Density-matrix bounds for singlet stannylene (SnH₂) as H1–Sn–H2 bends, (6e, 6o)

The model geometry, chosen for the singlet, is C2v, with these bond lengths in Å: each Sn–H 1.78. Angle: H1–Sn–H2 90°. From there the angle H1–Sn–H2 is set to θ = 75°, 90°, 105°, 120°, 135°, 150°, 165° and 180°. At each point H is the Coulomb Hamiltonian of 6 electrons in the 6 natural orbitals of a ¹A₁ CASSCF/def2-SVP (core potential on Sn) solution, with 9 inner orbitals (4 a₁, 1 a₂, 2 b₁, 2 b₂) kept full. This finite model is defined by its integrals in double precision, and its lower bounds say nothing about the continuum.

Orbitals at 90° (C2v labels; main atomic weights):
1 (a₁): σ(Sn–H); H 1s 46%, Sn 5s 39%
2 (b₂): σ(Sn–H); H 1s 60%, Sn 5p 39%
3 (a₁): on Sn; Sn 5s 46%, Sn 5p 45%
4 (b₁): Sn 5pπ
5 (b₂): σ*(Sn–H); Sn 5p 57%, H 1s 40%
6 (a₁): σ*(Sn–H); H 1s 45%, Sn 5p 38%

E(θ) is H's lowest singlet eigenvalue, in millihartree (mEh) from −214.466 hartree. The correlation energy will mean its depth below the restricted Hartree–Fock solution of H that is reached from Φ, the closed-shell determinant of these orbitals with most weight in that state. How do the lower bounds hold up along this path, and do MP2 or coupled cluster fall below them?

Energy bounds are rounded outwards (lower ones down, upper ones up), and MP2, CCSD and CCSD(T) energies towards E. The bounds' gaps, and the percentages that follow, come from the printed numbers.

⟨H⟩ is linear in the one- and two-electron density matrices (the moments), so its minimum under conditions that every state obeys is a lower bound, here certified in interval arithmetic. The minimizing moments are called the optimum. With annihilators a, occupations n = a†a and their total N, ⟨B†B⟩ ≥ 0 for any linear combination B of monomials aa (D), a†a† (Q) or a†a (G). For aaa (T1) or a†aa (T2), the three-electron terms cancel in ⟨B†B + BB†⟩ ≥ 0. The moments are spin-invariant, and obey the sum rules ⟨X(N − 6)⟩ = ⟨XS_z⟩ = 0 for X = 1 or a†a.

Full CI gives the trial state Ψ (¹A₁), which is numerically exact, so the gaps below are the lower bounds' own slack.
θ | natural occupations | weight of Φ | correlation energy | E ≤
75° | 1.98 1.96 1.93 0.06 0.04 0.03 | 0.94 | 50.7 | −43.498
90° | 1.98 1.96 1.93 0.06 0.04 0.03 | 0.94 | 49.5 | −49.947
105° | 1.98 1.97 1.92 0.07 0.04 0.03 | 0.94 | 50.1 | −46.870
120° | 1.97 1.96 1.92 0.07 0.04 0.03 | 0.93 | 52.2 | −35.274
135° | 1.97 1.96 1.90 0.09 0.05 0.03 | 0.92 | 55.7 | −16.039
150° | 1.96 1.95 1.87 0.11 0.07 0.03 | 0.90 | 60.7 | 9.825
165° | 1.96 1.94 1.81 0.16 0.10 0.03 | 0.86 | 67.2 | 40.688
180° | 1.97 1.93 1.17 0.81 0.10 0.03 | 0.55 | 76.1 | 71.082

Lower bounds, with each gap as a share of the correlation energy:
θ | DQ | DQG | DQG+T1 | DQG+T1+T2
75° | −74.1 (60%) | −45.90 (4.7%) | −43.920 (0.83%) | −43.510 (0.024%)
90° | −78.0 (57%) | −52.56 (5.3%) | −50.408 (0.93%) | −49.960 (0.026%)
105° | −79.5 (65%) | −49.96 (6.2%) | −47.525 (1.3%) | −46.886 (0.032%)
120° | −72.5 (71%) | −38.68 (6.5%) | −36.081 (1.5%) | −35.295 (0.040%)
135° | −56.7 (73%) | −19.84 (6.8%) | −16.996 (1.7%) | −16.068 (0.052%)
150° | −33.9 (72%) | 5.20 (7.6%) | 8.713 (1.8%) | 9.781 (0.072%)
165° | −7.1 (71%) | 34.82 (8.7%) | 39.340 (2.0%) | 40.602 (0.13%)
180° | 0.5 (93%) | 64.04 (9.3%) | 69.676 (1.8%) | 70.974 (0.14%)
mean seconds | 0.06 | 0.1 | 0.2 | 0.6

Next is the DQG optimum, uncertified. An eigenvalue is the least value of a condition's mean square over B with coefficients of norm 1 (– if above −10⁻⁵).
θ | DQG gap | largest difference from Ψ's occupations | T1 eigenvalue | T2 eigenvalue | gap closed by T1
75° | 2.402 | 0.0057 | −0.0041 | −0.0070 | 82%
90° | 2.613 | 0.0074 | −0.0053 | −0.0073 | 82%
105° | 3.09 | 0.010 | −0.0060 | −0.0085 | 79%
120° | 3.406 | 0.011 | −0.0069 | −0.0093 | 76%
135° | 3.801 | 0.014 | −0.0078 | −0.012 | 75%
150° | 4.625 | 0.018 | −0.0078 | −0.014 | 76%
165° | 5.868 | 0.028 | −0.011 | −0.016 | 77%
180° | 7.042 | 0.047 | −0.023 | −0.032 | 80%

At 90°, Ψ has the leading weights |222000⟩ 0.938, |220200⟩ 0.027, |112011⟩ 0.0089 (digits are occupations of that point's natural orbitals, in order). The DQG optimum violates T2, for example on orbitals 1 [σ(Sn–H)] and 5, 6 [σ*(Sn–H)]. Take B₁ = a†₆↓a₅↑a₁↓ and B₂ = a†₅↓a₆↑a₁↓ (braces are anticommutators).
rounded mean of | Ψ | DQG
{B₁†, B₁} = n₁↓n₅↑(1−n₆↓) + (1−n₁↓)(1−n₅↑)n₆↓ = n₆↓ + n₁↓n₅↑ − n₁↓n₆↓ − n₅↑n₆↓ | 0.0115 | 0.0145
{B₂†, B₂} = n₁↓(1−n₅↓)n₆↑ + (1−n₁↓)n₅↓(1−n₆↑) | 0.0065 | 0.0017
{B₁†, B₂} = −[n₁↓ + (1−n₁↓)]a†₅↑a†₅↓a₆↓a₆↑ = −a†₅↑a†₅↓a₆↓a₆↑ | −0.0084 | −0.0080
In the last column the cross term's size exceeds the Cauchy–Schwarz limit √(0.0145×0.0017) = 0.0050. For B = B₁ + 2B₂, ⟨B†B + BB†⟩ = 0.0145 + 4×0.0017 − 4×0.0080 = −0.0107, against 0.0039 in Ψ. Alone, this 2×2 block gives E ≥ −52.28, closing 11% of the gap.

That optimum also violates T1, for example on orbitals 1 [σ(Sn–H)], 3 [on Sn], 4 [Sn 5pπ] and 5 [σ*(Sn–H)]. Take B₁ = a₅↑a₄↑a₁↓ and B₂ = a₅↑a₄↑a₃↓.
rounded mean of | Ψ | DQG
{B₁†, B₁} = n₁↓n₄↑n₅↑ + (1−n₁↓)(1−n₄↑)(1−n₅↑) = 1 − n₁↓ − n₄↑ − n₅↑ + n₁↓n₄↑ + n₁↓n₅↑ + n₄↑n₅↑ | 0.0055 | 0.0091
{B₂†, B₂} = n₃↓n₄↑n₅↑ + (1−n₃↓)(1−n₄↑)(1−n₅↑) | 0.0025 | 0.0012
{B₁†, B₂} = [n₄↑n₅↑ − (1−n₄↑)(1−n₅↑)]a†₁↓a₃↓ = −(1 − n₄↑ − n₅↑)a†₁↓a₃↓ | 0.0036 | 0.0058
In the last column the cross term's size exceeds the Cauchy–Schwarz limit √(0.0091×0.0012) = 0.0033. For B = B₁ − 2B₂, ⟨B†B + BB†⟩ = 0.0091 + 4×0.0012 − 4×0.0058 = −0.0093, against 0.0011 in Ψ. Alone, this 2×2 block gives E ≥ −52.43, closing 5.0% of the gap.

At 180°, where the DQG gap is largest in mEh, Ψ has the leading weights |222000⟩ 0.549, |220200⟩ 0.383, |202020⟩ 0.011. The DQG optimum violates T1, for example on orbitals 1 [σ(Sn–H)], 3 [on Sn] and 4 [Sn 5pπ]. Take B₁ = a₄↑a₃↓a₃↑ and B₂ = a₄↑a₃↑a₁↓.
rounded mean of | Ψ | DQG
{B₁†, B₁} = n₃↑n₃↓n₄↑ + (1−n₃↑)(1−n₃↓)(1−n₄↑) = 1 − n₃↑ − n₃↓ − n₄↑ + n₃↑n₃↓ + n₃↑n₄↑ + n₃↓n₄↑ | 0.007 | 0.023
{B₂†, B₂} = n₁↓n₃↑n₄↑ + (1−n₁↓)(1−n₃↑)(1−n₄↑) | 0.007 | −0.002
{B₁†, B₂} = −[n₃↑n₄↑ − (1−n₃↑)(1−n₄↑)]a†₃↓a₁↓ = (1 − n₃↑ − n₄↑)a†₃↓a₁↓ | 0.005 | 0.016
The last column's −0.002 for B₂ is already impossible, and the cross term makes it worse. For B = B₁ − 2B₂, ⟨B†B + BB†⟩ = 0.023 − 4×0.002 − 4×0.016 = −0.049, against 0.015 in Ψ. Alone, this 2×2 block gives E ≥ 64.57, closing 7.5% of the gap.

That optimum also violates T2, for example on orbitals 1 [σ(Sn–H)], 3 [on Sn] and 5 [σ*(Sn–H)]. Take B₁ = a†₃↓a₅↓a₁↑ and B₂ = a†₃↓a₅↓a₃↑.
rounded mean of | Ψ | DQG
{B₁†, B₁} = n₁↑(1−n₃↓)n₅↓ + (1−n₁↑)n₃↓(1−n₅↓) = n₃↓ − n₁↑n₃↓ + n₁↑n₅↓ − n₃↓n₅↓ | 0.023 | 0.029
{B₂†, B₂} = n₃↑(1−n₃↓)n₅↓ + (1−n₃↑)n₃↓(1−n₅↓) | 0.011 | 0.003
{B₁†, B₂} = [(1−n₃↓)n₅↓ − n₃↓(1−n₅↓)]a†₁↑a₃↑ = −(n₃↓ − n₅↓)a†₁↑a₃↑ | 0.004 | 0.021
In the last column the cross term's size exceeds the Cauchy–Schwarz limit √(0.029×0.003) = 0.009. For B = B₁ − 2B₂, ⟨B†B + BB†⟩ = 0.029 + 4×0.003 − 4×0.021 = −0.043, against 0.051 in Ψ. Alone, this 2×2 block gives E ≥ 64.12, closing 1.1% of the gap.

MP2, CCSD (iterated from the CISD amplitudes) and CCSD(T) are floating-point values for the same H, on the restricted Hartree–Fock solution that Φ relaxes to.
θ | HOMO–LUMO gap (hartree) | MP2 | CCSD | CCSD(T)
75° | 0.44 | −23.5 | −43.417 | −43.451
90° | 0.42 | −30.3 | −49.850 | −49.895
105° | 0.41 | −26.7 | −46.741 | −46.810
120° | 0.39 | −13.8 | −35.107 | −35.204
135° | 0.36 | 7.6 | −15.83 | −15.957
150° | 0.33 | 36.8 | 10.10 | 9.929
165° | 0.29 | 72.9 | 41.08 | 40.852
180° | 0.21 | 114.6 | 73.1 | 72.38
All the values shown lie above the upper bounds, and so above E.

One point's lower bound and another's upper bound enclose E(180°) − E(90°), which the trial energies put at 121.029.
conditions | at least | at most | width over that
DQG | 64.04 − (−49.947) = 113.987 | 71.082 − (−52.56) = 123.642 | 8.0%
DQG+T1 | 69.676 − (−49.947) = 119.623 | 71.082 − (−50.408) = 121.49 | 1.5%
DQG+T1+T2 | 70.974 − (−49.947) = 120.921 | 71.082 − (−49.960) = 121.042 | 0.10%
DQG+T1 proves that 90° is the lowest of these points in this orbital space, whereas DQG cannot rule out 105°.